Ising model on the hcp lattice, with J₁, J₁′, J₂, J₃, J₄ and J₅

The infinite hcp lattice consists of the integer points (x, y, z) with x − y ≡ 0 mod 3 for even z and x − y ≡ 1 mod 3 for odd z, with metric R² = x² + xy + y² + 2z². Each site has a spin σ = ±1, and H = Σ J σᵢσⱼ, counting each pair once, with couplings labelled by symmetry class.

class | R² | example | pairs per site
1 | 3 | (0,0,0) to (1,1,0), Δz = 0 | 3
1′ | 3 | (0,0,0) to (1,0,1), Δz = ±1 | 3
2 | 6 | (0,0,0) to (0,2,1) | 3
3 | 8 | (0,0,0) to (0,0,2) | 1
4 | 9 | (0,0,0) to (2,1,1), Δz = ±1 | 6
5 | 11 | (0,0,0) to (1,1,2) | 6

Bound the ground-state energy per site, E₀, for (J₁, J₁′, J₂, J₃, J₄, J₅) = (−5, 2, −4, −5, −4, 3), (4, 3, 1, −1, −1, 1), (12, −9, 1, −4, 3, −3) and (6, 2, −1, 5, −3, −1).

With spatial averages C = ⟨σᵢσⱼ⟩, the energy per site is E = 3J₁C₁ + 3J₁′C₁′ + 3J₂C₂ + J₃C₃ + 6J₄C₄ + 6J₅C₅. An inequality that holds in every state of a small cluster can be averaged over all the cluster's symmetry images. That makes it a linear constraint on these moments in any configuration, periodic or not. Below, a, b, c, … are the values on a cluster's sites, in order, and brackets give the classes of their pairs. Each step adds a constraint that the last optimum violates, and minimizes E again. The steps were picked from a wider search, with the final certificate known.

For (−5, 2, −4, −5, −4, 3), E = −15C₁ + 6C₁′ − 12C₂ − 5C₃ − 24C₄ + 18C₅. Term by term, E ≥ −80 at the moments (C₁, C₁′, C₂, C₃, C₄, C₅) = (1, −1, 1, 1, 1, −1).
On the triangle a (0,2,−1), b (0,0,0), c (2,1,1) [ab in class 2; bc in 4; ac in 5], ⟨(a−b+c)²⟩ = 3 − 2C₂ − 2C₄ + 2C₅ ≥ 1, as the sum is odd, so L₁ = 1 − C₂ − C₄ + C₅ ≥ 0. It was −2 at the last optimum; now linear programming gives E ≥ −56 at (1, −1, −1, 1, 1, −1).
On the triangle a (0,0,0), b (1,1,0), c (0,−1,1) [ab in 1; ac in 1′; bc in 4], (a−b+c)² ≥ 1 gives L₂ = 1 − C₁ + C₁′ − C₄ ≥ 0. It was −2; now E ≥ −44 at (1, 1, −1, 1, 1, −1).
On (0,0,0), (1,1,0), (0,0,2) [ab in 1; ac in 3; bc in 5], (b+c−a)² ≥ 1 gives L₃ = 1 − C₁ − C₃ + C₅ ≥ 0. It was −2; now E ≥ −34 at (1, 1, −1, −1, 1, −1).
On (0,0,0), (1,0,1), (1,1,2) [ab, bc in 1′; ac in 5], (a−b+c)² ≥ 1 gives L₄ = 1 − 2C₁′ + C₅ ≥ 0. It was −2; now E ≥ −32 at (1, 1, 1, 1, 1, 1).
The certificate is E + 32 = 12L₁ + 8L₂ + 5L₃ + L₄ + 2(1 − C₁) + 4(1 − C₄), in which no term is negative. From above, a search of periodic cells suggests σ = +1 everywhere. Per cell 0 of 6, 0 of 6, 0 of 6, 0 of 2, 0 of 12 and 0 of 12 pairs are antiparallel, which matches the optimum, so E₀ = −32.
Relative to the ordering energy (a uniformly random configuration’s energy minus this one’s), 32, the gap went 150%, 75%, 38%, 6.3%, 0, and dropping one constraint reopens it to 69% (L₁), 44% (L₂), 19% (L₃) or 6.3% (L₄). For general couplings the multipliers are −3J₂ on L₁, 3J₁′ + 6J₂ + 2J₃ + 12J₅ on L₂, −J₃ on L₃, 3J₂ + J₃ + 6J₅ on L₄, −3J₁ − 3J₁′ − 6J₂ − J₃ − 12J₅ on (1 − C₁) and −3J₁′ − 3J₂ − 2J₃ − 6J₄ − 12J₅ on (1 − C₄). Varying J₂ alone, the proof holds for −13/3 ≤ J₂ ≤ −11/3.

For (4, 3, 1, −1, −1, 1), E = 12C₁ + 9C₁′ + 3C₂ − C₃ − 6C₄ + 6C₅. With L₁ to L₄, E ≥ −37 at (−1, −1, −1, 1, 1, −1).
On (0,0,0), (1,1,0), (1,0,1) [ab in 1; ac, bc in 1′], (a+b+c)² ≥ 1 gives L₅ = 1 + C₁ + 2C₁′ ≥ 0. It was −2; now E ≥ −28 at (−1, 0, −1, 1, 1, −1).
On (0,0,0), (−1,2,0), (2,1,1) [ab in 1; ac, bc in 4], (a+b−c)² ≥ 1 gives L₆ = 1 + C₁ − 2C₄ ≥ 0. It was −2; now E ≥ −22 at (−1, 0, −1, 1, 0, −1).
On (0,0,0), (−1,2,0), (1,1,2) [ab in 1; ac, bc in 5], (a+b+c)² ≥ 1 gives L₇ = 1 + C₁ + 2C₅ ≥ 0. It was −2; now E ≥ −16 at (−1, 0, −1, 1, 0, 0).
On (0,0,0), (1,1,0), (−1,2,0) [all pairs in class 1], (a+b+c)² ≥ 1 gives L₈ = 1 + 3C₁ ≥ 0. It was −2; now E ≥ −15 at (−1/3, −1/3, −1, 1, 1/3, −1/3).
On (0,2,−1), (0,0,0), (1,0,1) [bc in 1′; ab in 2; ac in 5], (a+b+c)² ≥ 1 gives L₉ = 1 + C₁′ + C₂ + C₅ ≥ 0. It was −2/3; now E ≥ −13 at (−1/3, −1/3, −1/3, 1, 1/3, −1/3).
On a (0,0,0), b (1,1,0), c (−1,2,0), d (1,0,1), e (0,2,1) [ab, ac, bc, de in 1; ad, bd, be, ce in 1′; ae, cd in 2], ⟨(a+b+c+d+e)²⟩ = 5 + 8C₁ + 8C₁′ + 4C₂ ≥ 1, so L₁₀ = 1 + 2C₁ + 2C₁′ + C₂ ≥ 0. It was −2/3; now E ≥ −11 at (−1/3, −1/3, 1/3, 1, 1/3, −1/3).
The certificate is E + 11 = (3/2)L₁ + L₃ + (9/4)L₆ + (7/4)L₇ + (9/2)L₁₀. Take σ = −1 only where y + 2z ≡ 0, 1 mod 4 (8-site cell). Per cell 16 of 24, 16 of 24, 8 of 24, 0 of 8, 16 of 48 and 32 of 48 pairs are antiparallel, which matches the optimum, so E₀ = −11.
Relative to the ordering energy, 11, the gap went 236%, 155%, 100%, 45%, 36%, 18%, 0, and dropping one constraint reopens it to 4.5% (L₃), 27% (L₆), 14% (L₇) or 18% (L₁₀). Dropping just L₁ costs nothing. The simpler choice of σ = −1 only where x + y + z ≡ 0 mod 2 (4-site cell) has moments (−1/3, 1/3, −1, 1, 1/3, −1/3), so the certificate's nonzero term is L₁ = 4/3, and it lies (3/2)·(4/3) = 2 above the lower bound.

For (12, −9, 1, −4, 3, −3), E = 36C₁ − 27C₁′ + 3C₂ − 4C₃ + 18C₄ − 18C₅. With L₁ to L₁₀, E ≥ −82 at (−1/3, 1, −1, 1, −1, 1).
On the sites of L₆, (a+b+c)² ≥ 1 gives L₁₁ = 1 + C₁ + 2C₄ ≥ 0. It was −4/3; now E ≥ −70 at (−1/3, 1, −1, 1, −1/3, 1).
On the sites of L₁₀, ⟨(a+b+c−d−e)²⟩ = 5 + 8C₁ − 8C₁′ − 4C₂ ≥ 1, so L₁₂ = 1 + 2C₁ − 2C₁′ − C₂ ≥ 0. It was −2/3; now E ≥ −61 at (−1/3, 2/3, −1, 1, −1/3, 1).
On a (1,0,−1), b (2,−1,0), c (0,0,0), d (2,1,1), e (0,2,1) [bc, de in 1; ab, ac in 1′; bd, ce in 2; be, cd in 4; ad, ae in 5], ⟨(b+c+d+e−a)²⟩ = 5 + 4C₁ − 4C₁′ + 4C₂ + 4C₄ − 4C₅ ≥ 1, so L₁₃ = 1 + C₁ − C₁′ + C₂ + C₄ − C₅ ≥ 0. It was −7/3; now E ≥ −106/3 at (−1/3, −1/9, 5/9, 1, −1/3, 1).
On a (0,0,0), b (1,1,0), c (−1,2,0), d (0,0,2), e (1,1,2) [ab, ac, bc, de in 1; ad, be in 3; ae, bd, cd, ce in 5], ⟨(a+b+c−d−e)²⟩ = 5 + 8C₁ − 4C₃ − 8C₅ ≥ 1, so L₁₄ = 1 + 2C₁ − C₃ − 2C₅ ≥ 0. It was −8/3; now E ≥ −28 at (1, 1, 1, 1, −1, 1).
On a (0,2,−1), b (2,−1,0), c (0,0,0), d (3,0,0), e (1,0,1) [bc, bd in 1; be, ce in 1′; ac, de in 2; ab, ad in 4; cd in a further class 4′, with R² = 9; ae in 5], ⟨(a+b+c+d−e)²⟩ = 5 + 4C₁ − 4C₁′ + 4C₄ − 2C₅ + 2C₄′ ≥ 1, so 2 + 2C₁ − 2C₁′ + 2C₄ − C₅ + C₄′ ≥ 0. On a (0,2,−1), b (0,0,0), c (0,3,0), d (1,0,1), e (−1,1,1) [de in 1; ac, bd, be in 1′; ab in 2; cd, ce in 4; bc in 4′; ad, ae in 5], ⟨(c+d+e−a−b)²⟩ = 5 + 2C₁ − 6C₁′ + 2C₂ + 4C₄ − 4C₅ − 2C₄′ ≥ 1, so 2 + C₁ − 3C₁′ + C₂ + 2C₄ − 2C₅ − C₄′ ≥ 0. Adding these two cancels C₄′ and leaves L₁₅ = 4 + 3C₁ − 5C₁′ + C₂ + 4C₄ − 3C₅ ≥ 0. It was −4; now E ≥ −184/7 at (−1/7, 3/7, −1/7, 1, −3/7, −1/7).
The certificate is E + 184/7 = (22/7)L₁₁ + (52/7)L₁₂ + 10L₁₃ + (47/14)L₁₄ + (3/7)L₁₅ + (9/14)(1 − C₃). Take σ = −1 only where 2x − 4y + 7z ≡ 0, 1, 2, 3, 6, 11 mod 14 (14-site cell). Per cell 24 of 42, 12 of 42, 24 of 42, 0 of 14, 60 of 84 and 48 of 84 pairs are antiparallel, which matches the optimum, so E₀ = −184/7.
Relative to the ordering energy, 184/7, the gap went 212%, 166%, 132%, 34%, 6.5%, 0, and dropping one constraint reopens it to 9.6% (L₁₁), 16% (L₁₂), 9.3% (L₁₃), 31% (L₁₄) or 6.5% (L₁₅). As C₅ = −1/7 + (5/21)L₁₁ + (8/21)L₁₂ + (2/3)L₁₃ − (17/42)L₁₄ − (2/7)L₁₅ + (17/42)(1 − C₃), any configuration within ε of E₀ has −1/7 − (2/3)ε ≤ C₅ ≤ −1/7 + (17/27)ε.

For (6, 2, −1, 5, −3, −1), E = 18C₁ + 6C₁′ − 3C₂ + 5C₃ − 18C₄ − 6C₅. With L₁ to L₁₅, E ≥ −26 at (−1/3, −1/3, 1, −1, 1/3, 2/3).
On the sites of L₇, (a+b−c)² ≥ 1 gives L₁₆ = 1 + C₁ − 2C₅ ≥ 0. It was −2/3; now E ≥ −24 at (−1/3, −1/3, 1, −1, 1/3, 1/3).
On a (1,0,−1), b (1,1,0), c (2,2,0), d (0,3,0), e (1,0,1) [bc, bd, cd in 1; ab, be in 1′; ae in 3; ac, ad, ce, de in 4], ⟨(b+c+d−a−e)²⟩ = 5 + 6C₁ − 4C₁′ + 2C₃ − 8C₄ ≥ 1, so L₁₇ = 2 + 3C₁ − 2C₁′ + C₃ − 4C₄ ≥ 0. It was −2/3; now E ≥ −23 at (0, −1/2, 1, −1, 1/2, 1/2).
On the triangular bipyramid a (1,0,−1), b (2,−1,0), c (0,0,0), d (1,1,0), e (1,0,1) [bc, bd, cd in 1; ab, ac, ad, be, ce, de in 1′; ae in 3], ⟨(a+b+c+d+e)²⟩ = 5 + 6C₁ + 12C₁′ + 2C₃ ≥ 1, so L₁₈ = 2 + 3C₁ + 6C₁′ + C₃ ≥ 0. It was −2; now E ≥ −136/7 at (1/7, −2/7, 1, −5/7, 4/7, 4/7).
On a (1,0,−1), b (2,1,−1), c (0,2,−1), d (4,−2,0), e (2,−1,0), f (0,0,0), g (3,0,0), k (−2,1,0), l (1,1,0), m (−1,2,0), o (2,2,0), p (0,3,0), r (1,4,0), s (1,0,1), t (2,1,1), u (0,2,1), add these lines, whose means follow the arrows:
  ab + ac + bc + de + dg + ef + eg + el + fk + fl + fm + gl + go + km + lm + lo + lp + mp + op + or + pr + st + su + tu → 24C₁
  −(al + bl + cl + ls + lt + lu) → −6C₁′
  −(ag + am + be + bp + cf + co + et + fu + gs + ms + ou + pt) → −12C₂
  3(as + bt + cu) → 9C₃
  −(ad + ak + ao + ap + bd + bf + bm + br + ce + cg + ck + cr + ds + dt + eu + ft + gu + ks + ku + mt + os + ps + rt + ru) → −24C₄
  at + au + bs + bu + cs + ct → 6C₅
Over 2¹⁶ states the least sum is −15, so L₁₉ = 5 + 8C₁ − 2C₁′ − 4C₂ + 3C₃ − 8C₄ + 2C₅ ≥ 0. It was −20/7; now E ≥ −121/7 at (1/7, −2/7, 2/7, −5/7, 4/7, 4/7).
On a cluster of 17 sites, optimized weights (not listed), checked on all 2¹⁷ states, give L₂₀ = 73 + 55C₁ + 48C₁′ − 12C₂ + 24C₃ − 120C₄ − 68C₅ ≥ 0. It was −426/7; now E ≥ −179/13 at (−1/3, −2/39, 2/39, −9/13, 4/39, 1/3).
The certificate is E + 179/13 = (85/52)L₈ + (5/26)L₁₆ + (9/13)L₁₇ + (8/13)L₁₈ + (6/13)L₁₉ + (5/52)L₂₀. Take σ = +1 only at (0,−3,0), (0,0,0), (2,2,0), (0,3,0), (2,5,0), (−2,0,1), (1,0,1), (4,0,1), (0,2,1), (−2,3,1), (0,5,1), (3,0,2), with periods (1,1,2), (4,1,−2), (6,−6,0) (28-site cell). Per cell 56 of 84, 44 of 84, 40 of 84, 24 of 28, 76 of 168 and 56 of 168 pairs are antiparallel, and the moments are (−1/3, −1/21, 1/21, −5/7, 2/21, 1/3), so −179/13 ≤ E₀ ≤ −96/7. The gap, (5/52)·(4/7) = 5/91, comes from L₂₀ = 4/7. The search did not close it.
Relative to the ordering energy, 96/7, the gap went 90%, 75%, 68%, 42%, 26%, 0.40%, and dropping one constraint widens it to 2.6% (L₈), 0.70% (L₁₆), 3.1% (L₁₇), 4.2% (L₁₈), 8.4% (L₁₉) or 26% (L₂₀). The simpler choice of σ = −1 only where 2x − z ≡ 0, 1 mod 5 (10-site cell) has moments (−1/3, −1/15, 1/5, −3/5, 1/15, 1/3), so the certificate's nonzero terms are L₁₇ = 4/15 and L₂₀ = 4, and it lies (9/13)·(4/15) + (5/52)·4 = 37/65 above the lower bound.

The searches whose results were kept took 4 s.